A strict-correlation bound on the ground state of four dipoles hopping on 10 sites of a triangular lattice

A finite lattice model has four spin-polarized fermionic dipoles, at most one per site. Along two unit vectors at 60°, the sites are A (0,0), B (3,0), C (0,1), D (1,1), E (2,1), F (3,1), G (0,2), H (1,2), J (2,2), K (1,3):

  A     B
   C D E F
    G H J
       K

The dipolar pair energy 216/r³ is rounded to w = 216, 42, 27, 12, 8, 5, 5 at squared distances r² = 1, 3, 4, 7, 9, 12, 13. A neutralizing background, −(2/5)Σ_j w_ij, gives the rounded site energies v = A −133, B −235, C −304, D −418, E −481, F −308, G −324, H −481, J −397, K −240. With n_i counting the particles on site i, the Hamiltonian is Ĥ = T + Σ v_i n_i + W, where W is the total repulsion and T hops with amplitude −t = −20 along the bonds AC, BE, BF, CD, CG, DE, DG, DH, EF, EH, EJ, FJ, GH, HJ, HK, JK. E₀ is its lowest eigenvalue.

Bounds are rounded outwards (lower ones down, upper ones up). Gaps come from the printed numbers.

The pair energies are
  B   C   D   E   F   G   H   J   K
A 8 216  42  12   5  27  12   5   5
B    12  42 216 216  12  27  42  12
C       216  27   8 216  42  12  12
D           216  27 216 216  42  27
E               216  42 216 216  42
F                    12  42 216  27
G                       216  27  42
H                           216 216
J                               216

Upper bounds. Without hopping, the best configuration (list of occupied sites) is BCHJ, with repulsion 12 + 27 + 42 + 42 + 12 + 216 = 351 and site energy −1417, so E₀ ≤ −1066. A trial vector from diagonalizing 210 states gives E₀ ≤ −1107.03, with ⟨n⟩ = A 0.06, B 0.90, C 0.91, D 0.11, E 0.08, F 0.09, G 0.06, H 0.84, J 0.89, K 0.05 (rounding makes them total 3.99). Gaps are relative to the 41.03 that hopping gains.

Lower bounds. For any potential u, Ĥ = (T + Σ (v_i + u_i) n_i) + (W − Σ u_i n_i). The first part describes free fermions, and is at least the sum of its lowest filled levels, which are rounded down here. The second is classical, and is at least its minimum over the 210 configurations.
1. Take u = 0. The filled levels sum to −521.32 − 465.82 − 420.25 − 391.68 = −1799.07. The classical minimum is 106, at ABGK. So E₀ ≥ −1693.07 (gap 1428%).
2. Take u = −v, which leaves bare hopping. The filled levels sum to −74.28 − 42.69 − 24.48 − 10.06 = −151.51. The classical minimum is 351 − 1417 = −1066, at BCHJ. So E₀ ≥ −1217.51 (gap 269%).
3. Take the mean field of the trial occupations, Σ_{j≠i} w_ij ⟨n_j⟩, rounded and shifted: u = (116, 4, 0, 380, 531, 342, 335, 214, 174, 297). The filled levels sum to −308.62 − 281.84 − 234.30 − 217.84 = −1042.60. The classical minimum is 381 − 1505 = −1124, at EFGK. So E₀ ≥ −2166.60 (gap 2582%).
4. Maximize over u, which is Kohn–Sham theory with the strictly correlated functional, and round: u = (0, 92, 168, 316, 348, 194, 200, 319, 258, 108). The filled levels sum to −212.48 − 171.80 − 162.31 − 142.56 = −689.15. The classical minimum is 170 − 656 = −486, at AEGK (tied with BCHJ and CEFK). So E₀ ≥ −1175.15 (gap 166%).

Before u is rounded, mixtures of the free ground states and of the classical minima share one density, A 0.45, B 0.50, C 0.54, D 0.19, E 0.33, F 0.22, G 0.29, H 0.64, J 0.50, K 0.34 (uncertified). The determinant of the filled levels is itself a trial state, with energy at most −1032.1, which is worse than not hopping at all. The gap of 68.12 has two sources: the trial vector lies 40.10 above step 4's sum of levels and 28.02 above its classical minimum. Eight of the vector's likeliest configurations are
configuration | repulsion W | Σu | W − Σu above its minimum | probability
BCHJ | 12 + 27 + 42 + 42 + 12 + 216 = 351 | 837 | 0 | 0.657
BCDJ | 12 + 42 + 42 + 216 + 12 + 42 = 366 | 834 | 18 | 0.058
BCFH | 12 + 216 + 27 + 8 + 42 + 42 = 347 | 773 | 60 | 0.034
CFHJ | 8 + 42 + 12 + 42 + 216 + 216 = 536 | 939 | 83 | 0.025
BCGJ | 12 + 12 + 42 + 216 + 12 + 27 = 321 | 718 | 89 | 0.025
CEHJ | 27 + 42 + 12 + 216 + 216 + 216 = 729 | 1093 | 122 | 0.022
ABHJ | 8 + 12 + 5 + 27 + 42 + 216 = 310 | 669 | 127 | 0.019
BDHJ | 42 + 27 + 42 + 216 + 42 + 216 = 585 | 985 | 86 | 0.017

Changing the hopping, with u optimized anew and each gap relative to that hopping's gain:
t | E₀ ≥, with u = 0 | E₀ ≥, best u | E₀ ≤ | gap
5 | −1672.5 | −1078.91 | −1068.54 | 408%
15 | −1683.6 | −1140.05 | −1089.15 | 220%
20 | −1693.1 | −1175.15 | −1107.03 | 166%
50 | −1795.9 | −1394.86 | −1290.41 | 47%
100 | −2077.9 | −1769.96 | −1655.48 | 19%
300 | −3497.6 | −3280.90 | −3159.69 | 5.8%